Ising network of six spins with a staggered mode

With Pauli matrices X, Y, Z, and no cut-off on the quanta, whose energy is the unit,
H = h + a†a + gV(a + a†), g = 0.4,
h = 0.5(X₁ + X₂ + X₃ + X₄ + X₅ + X₆) + 0.5(Z₁Z₂ + Z₁Z₅ + Z₂Z₃ + Z₂Z₄ + Z₂Z₆ + Z₃Z₄ + Z₃Z₅ + Z₃Z₆ + Z₄Z₅ + Z₄Z₆),
V = Z₁ − Z₂ + Z₃ + Z₄ − Z₅ + Z₆.
Enclose the lowest energy E.

Bounds are rounded outwards (lower ones down, upper ones up). Gaps come from the printed numbers.

h has the lowest level −3.972. With |A|² = A†A, dropping |a + gV|² leaves h − 0.16V² ≥ −8.150, where
V² = 6 − 2(Z₁Z₂ − Z₁Z₃ − Z₁Z₄ + Z₁Z₅ − Z₁Z₆ + Z₂Z₃ + Z₂Z₄ − Z₂Z₅ + Z₂Z₆ − Z₃Z₄ + Z₃Z₅ − Z₃Z₆ + Z₄Z₅ − Z₄Z₆ + Z₅Z₆).
The bound ignores the commutators
C = [h, V] = −i(Y₁ − Y₂ + Y₃ + Y₄ − Y₅ + Y₆),
D = [V, C] = −2(X₁ + X₂ + X₃ + X₄ + X₅ + X₆),
C†C = 6 − 2(Y₁Y₂ − Y₁Y₃ − Y₁Y₄ + Y₁Y₅ − Y₁Y₆ + Y₂Y₃ + Y₂Y₄ − Y₂Y₅ + Y₂Y₆ − Y₃Y₄ + Y₃Y₅ − Y₃Y₆ + Y₄Y₅ − Y₄Y₆ + Y₅Y₆).

Eigenstates have ⟨[H, Va]⟩ = ⟨(C − V)a − gV²⟩ = 0. Adding cg times this and its adjoint turns the square into |a + g(1 − c)V − gcC|², and leaves h − g²[(1 + c²)V² − c(1 − c)D + c²C†C]. Its lowest level, a lower bound on E for any c, is at least −8.145 at c = 0.01, −8.143 at 0.02, −8.141 at 0.03, −8.142 at 0.05 and −8.170 at 0.1 (near the best of eleven values tried, 20 ms in all). For c = 0.03 the operator is
h − 0.160144V² + 0.004656D − 0.000144C†C = −0.961728 + 0.490688(X₁ + X₂ + X₃ + X₄ + X₅ + X₆) + 0.000288(Y₁Y₂ − Y₁Y₃ − Y₁Y₄ + Y₁Y₅ − Y₁Y₆ + Y₂Y₃ + Y₂Y₄ − Y₂Y₅ + Y₂Y₆ − Y₃Y₄ + Y₃Y₅ − Y₃Y₆ + Y₄Y₅ − Y₄Y₆ + Y₅Y₆) + 0.820288(Z₁Z₂ + Z₁Z₅ + Z₂Z₃ + Z₂Z₄ + Z₂Z₆ + Z₃Z₅ + Z₄Z₅) − 0.320288(Z₁Z₃ + Z₁Z₄ + Z₁Z₆ + Z₂Z₅ − Z₅Z₆) + 0.179712(Z₃Z₄ + Z₃Z₆ + Z₄Z₆).

The adiabatic bound works with the coordinate q = (a + a†)/2 instead. The zero-point energy of an oscillator of frequency κ gives a†a ≥ (1 − κ²)q² − (1 − κ)/2, and what is left can be minimized at each q. The lowest level of h + 0.8qV is concave in q, so it lies above its chords, and its slope is at most 4.8 in size. At q = 0, ±0.4, …, ±2.8 it is at least −3.972, −5.175, −6.68, −8.363, −10.147, −11.982, −13.844, −15.722. With κ = 0.05 the worst piece is −2.672 − 4.655q + 0.9975q² − 0.475, at q ≈ 2.333, so E ≥ −8.578. A finer and wider grid gives −8.577 at κ = 0.05, and a coherent state at q = 2.3 gives E ≤ −8.086.

Ritz gives −5.116 with 1 quantum, −5.929 with 2, −6.993 with 4, −7.886 with 8 and −8.09825 with 16. From below, E ≥ x if every 64×64 pivot Fₙ = h + n − x − (n + 1)g²VFₙ₊₁⁻¹V is positive, where a completed square shows Fₙ ≥ n/2 for large n. With that and Ritz at 42 quanta, E is in [−8.0987626, −8.0987625] (0.2 s). Relative to the shift from h's level (≈ 4.13) the gaps are 1.2% (square), 1.0% (commutator) and 12% (adiabatic).

uncertified means | h | V² | D | C†C
lowest level at c = 0 | −2.76 | 33.71 | 3.10 | 5.64
at c = 0.03 | −2.74 | 33.80 | 3.04 | 5.66
Ritz state, with ⟨a†a⟩ ≈ 5.4 | −2.65 | 34.24 | 2.69 | 6.00

As g varies, with the lower bounds on the left:
g | square | commutator (c) | adiabatic (κ) | E | coherent state
0.1 | −4.120 | −4.115 (0.15) | −4.320 (0.6) | [−4.097, −4.096] | −4.039
0.2 | −4.655 | −4.640 (0.1) | −4.970 (0.25) | [−4.584, −4.583] | −4.541
0.3 | −5.910 | −5.896 (0.05) | −6.282 (0.1) | [−5.835, −5.834] | −5.802
0.4 | −8.150 | −8.141 (0.03) | −8.577 (0.05) | [−8.099, −8.098] | −8.086
0.6 | −15.144 | −15.140 (0.02) | −15.616 (0) | [−15.118, −15.117] | −15.108
0.8 | −25.148 | −25.146 (0.01) | −25.631 (0) | [−25.132, −25.131] | −25.129